A moment bootstrap for the t–J model on the breathing kagome lattice at n = 8/9

Spin-½ electrons move on an infinite two-dimensional lattice with sites A, B and C in each cell, and the operators c are projected so that no site is doubly occupied. Each cell's bonds, with the far end's cell offset in brackets, are of two types:
  α (up triangles): A–B, A–C, B–C, with t = −1, J = 2
  β (down triangles): B–A(1,0), C–A(0,1), B–C(1,−1), with t = −0.5, J = 0.5
Each site has four bonds.

  H = Σ_bonds [−t T_ij + J(S_i·S_j − (1/4) n_i n_j)],

with T_ij = Σ_σ (c†_iσ c_jσ + h.c.), n_i = n_i↑ + n_i↓ and S_i the spin at i. There are n = 8/9 electrons per site, or 8/3 per cell, and e is the ground-state energy per site. Which families of operators raise the lower bound on e most?

Bounds on e are rounded outwards (lower ones down, upper ones up). Gaps and percentages come from the rounded bounds.

For any operators O_a, the matrix ⟨O_a† O_b⟩ is positive semidefinite. The expectation values (moments) of a ground state averaged over the symmetries of H obey this. So the least energy of all symmetric moments that do, and that have the given density, is a lower bound, which a sum of squares certifies. Sites are named by position, so B10 is site B of cell (1,0). The equation of motion
  [c↑(A11), H] = 0.5 [c↑(B01) + c↑(C10)] + [c↑(B11) + c↑(C11)] − 0.125 [n(B01) + n(C10)] c↑(A11) + 0.25([S(B01) + S(C10)]·σ c(A11))↑ − 0.25 n(A11) [c↑(B01) + c↑(C10)] + 0.5(S(A11)·σ [c(B01) + c(C10)])↑ − 0.5 [n(B11) + n(C11)] c↑(A11) + ([S(B11) + S(C11)]·σ c(A11))↑ − 0.5 n(A11) [c↑(B11) + c↑(C11)] + (S(A11)·σ [c(B11) + c(C11)])↑
suggests which O to try, with σ the Pauli matrices.

Positive density matrices on single bonds, kept throughout, give e ≥ −2.2778. At that optimum the amplitudes g = ⟨c†_i↑ c_j↑⟩ around a site have Σg² = 2 × 0.018² + 2 × 0.056² ≈ 0.007, within Pauli's limit ⟨n↑⟩(1 − ⟨n↑⟩) = 0.444 × 0.556 ≈ 0.247. Operators are taken from windows: those of radius 0 to 5, counted in bonds, around the sites B01 C10 hold 2, 7, 17, 32, 52 and 75 sites. Taking as O every c_i and c†_i in the largest window gains nothing at this precision. That optimum has Σg² = 2 × 0.007² + 2 × 0.056² ≈ 0.006. The site is empty, spin up or spin down with probabilities 0.111, 0.4445 and 0.4445, and Cauchy–Schwarz limits Σg² to 0.111 × 0.4445 ≈ 0.049.

Upper bounds come from trial states. Uncorrelated sites, filled at random, have energy −40/81. A Fermi sea with one fixed spin direction on each site in a doubled cell (a net spin of 0.03 per site, densities that differ by up to 0.33 on equivalent sites) gives e ≤ −0.8882. Separate strips holding 8/9 of the bonds, in matrix-product states of bond dimension 120, give e ≤ −1.1912. A gap is the distance from a lower bound to −1.1912, relative to the energy −40/81 + 1.1912 ≈ 0.6974 gained over the uncorrelated sites.

Each round now tries every remaining family and keeps the best. One-site operators fill the window of radius 2, and the others that of radius 1, which has 9 bonds. Here a pair i, j is a bond; a triple i, j, k is any three connected sites; l is two bonds from i; ñ_i = n_i − 2/3. Adjoints and all spin components are included. The 5-site ρ is the density matrix of the sites A00 B00 C00 A01 B01. Trials above a size limit were skipped. Each entry is the rise of the rounded lower bound, in percent of the distance 1.0866 from −2.2778 to the upper bound, and 0 stands for anything under 0.05.
family | new moments at first | round 1 | round 2 | round 3
{n_i, S_i, c†_i c_j} | 128 | 69.8 | 2.9 | 0
c_i c_j | 26 | 0 | 0 | 0
ñ_i c_j | 223 | 0 | 0 | 0.4
S_i c_j | 258 | 80.9 | 7.3 | kept
S_i S_j | 33 | 49.3 | 0.6 | 0
c†_i c_j c_k | 1454 | 0 | not tried | not tried
ñ_i ñ_j c_k | 705 | 0 | 0 | 0.3
c_i c_j c_k | 179 | 0 | 0 | 0
c_i c_l | 32 | 0 | 0 | 0
ñ_i c_l | 344 | 0 | 0 | 0
S_i c_l | 381 | 0 | 0.1 | 0.1
5-site ρ | 539 | 84.8 | kept | kept
Most of what S_i c_j offered in round 1 is also supplied by 5-site ρ. Most of what {n_i, S_i, c†_i c_j} offered in round 1 is also supplied by 5-site ρ.

In the ladder each row adds to those above it. The last columns are some uncertified means at one optimum. Sums and limits use their unrounded values.
added | moments | largest matrix | seconds for this solve alone | lower bound | gap | T_ij on α | S_i·S_j on α | n_i n_j on α | T_ij on β | S_i·S_j on β | Σg² | its Cauchy–Schwarz limit
bonds only | 7 | 2 | <0.1 | −2.2778 | 156% | −0.073 | −0.639 | 0.852 | −0.222 | −0.583 | 0.007 | 0.049
c_i | 82 | 75 | 0.1 | −2.2778 | 156% | −0.027 | −0.657 | 0.876 | −0.222 | −0.583 | 0.006 | 0.049
5-site ρ | 621 | 75 | 0.5 | −1.3564 | 24% | −0.147 | −0.205 | 0.778 | −0.217 | −0.407 | 0.009 | 0.049
S_i c_j | 824 | 93 | 0.8 | −1.2773 | 12% | −0.119 | −0.240 | 0.778 | −0.185 | −0.198 | 0.006 | 0.049
ñ_i c_j | 1037 | 111 | 1 | −1.2727 | 12% | −0.120 | −0.239 | 0.778 | −0.162 | −0.213 | 0.005 | 0.049
A spin with four neighbours has Σ_j S_i·S_j ≥ −1.5. In the row 'c_i', a site holds a spin with probability 0.889, which allows −1.334, yet the sum is −2.480. The later rows respect this to 0.01.

From the bound −1.2727 after round 3, leaving out 5-site ρ costs 0.1111; S_i c_j costs 0.0837; c_i costs 0.0374; ñ_i c_j costs 0.0046.

The gap 0.0815 of the best bound splits among the terms of H by the difference of their uncertified means:
term | coefficient per site | mean in the bound | in the best trial state | part of the gap
T_ij on α bonds | 1 | −0.1204 | −0.1121 | 0.0083
S_i·S_j on α bonds | 2 | −0.2395 | −0.2409 | −0.0028
n_i n_j on α bonds | −0.5 | 0.7778 | 0.7793 | −0.0008
T_ij on β bonds | 0.5 | −0.1617 | −0.1214 | 0.0202
S_i·S_j on β bonds | 0.5 | −0.2127 | −0.0990 | 0.0569
n_i n_j on β bonds | −0.125 | 0.7778 | 0.7800 | −0.0003

Result: −1.2727 ≤ e ≤ −1.1912, a gap of 12%. The best mean-field energy found, −0.8882, is too high by 0.3030 to 0.3845.